Proving the ground-state spin of a cube as a hopping varies

The eight sites have one orbital each, and the 12 bonds are 1–2–3–4, 5–6–7–8, 1–4, 1–5, 2–6, 3–7, 4–8 and 5–8. The Hamiltonian is H = −t Σ hᵢⱼ + U Σ nᵢ↑nᵢ↓, where hᵢⱼ = Σσ (c†ᵢσ cⱼσ + h.c.) hops along a bond. Here t = 1 and U = 8, so energies are in units of t.

Let H(λ) be this Hamiltonian with the hopping on 1–2, 1–4, 1–5, 2–3, 2–6 and 3–4 multiplied by λ. E(S) is the finite model's lowest energy with four electrons and total spin S. Which spin is lowest at each point of 0.2 ≤ λ ≤ 0.8?

Lower bounds are rounded down, intervals where the spin is proved are rounded inwards, and those that contain a crossing outwards. Percentages come from the printed intervals.

Values on a grid prove nothing in between, but each E is a minimum of functions linear in λ, and so is concave. It therefore lies above the chord through any two lower bounds, between their points, and below the straight line ⟨H(λ)⟩ of any one trial state, whose slope is that state's hopping energy on the scaled bonds per unit λ. The lower bounds below come from verified Cholesky factorizations (the numbers of multiplets are 336 for S = 0 and 378 for S = 1; 0.5 s in all), and the lines from the lowest state at each point, rounded upwards.

λ | E(0) ≥ | line above E(0) | E(1) ≥ | line above E(1) | other spins ≥
0.2 | −4.3893 | −3.9956 − 1.9683λ | −4.4401 | −4.0956 − 1.7217λ | −3.8952
0.35 | −4.7245 | −3.8736 − 2.4307λ | −4.7355 | −3.9691 − 2.1896λ | −4.2155
0.4 | −4.8488 | −3.8318 − 2.5424λ | −4.8483 | −3.9206 − 2.319λ | −4.3345
0.5 | −5.1138 | −3.7362 − 2.755λ | −5.0924 | −3.8118 − 2.561λ | −4.5857
0.8 | −6.0277 | −3.3745 − 3.3163λ | −5.9613 | −3.3893 − 3.2148λ | −5.4112

The lines above E(0) from λ = 0.5 and 0.8 meet at λ ≈ 0.6444, at a height of −5.5115. The nearest rival chord, under E(1), is at −5.5106 there and clears both ends too, so S = 0 on that whole interval. Between λ = 0.35 and 0.4, the chord under E(0) minus the line −3.9691 − 2.1896λ above E(1) goes from 0.01096 to −0.00386, which gives S = 1 from 0.35 up to 0.386. The points were chosen one at a time, each near the middle of a long stretch that was still open. Using every interval's chords and the lines from its two ends, they decide this much:

point added | proved | share of the range left open
0.2 and 0.8 | S = 1 on (0.2, 0.25); S = 0 on (0.716, 0.8) | 78%
0.5 | S = 1 on (0.2, 0.273); S = 0 on (0.464, 0.8) | 32%
0.4 | S = 1 on (0.2, 0.287); S = 0 on (0.4, 0.8) | 19%
0.35 | S = 1 on (0.2, 0.3964); S = 0 on (0.3984, 0.8) | 0.33%

The triplet and the singlet cross somewhere in 0.3964 ≤ λ ≤ 0.3984. At λ = 0.4 their lines' slopes are −2.319 and −2.5424, so raising λ favours the singlet.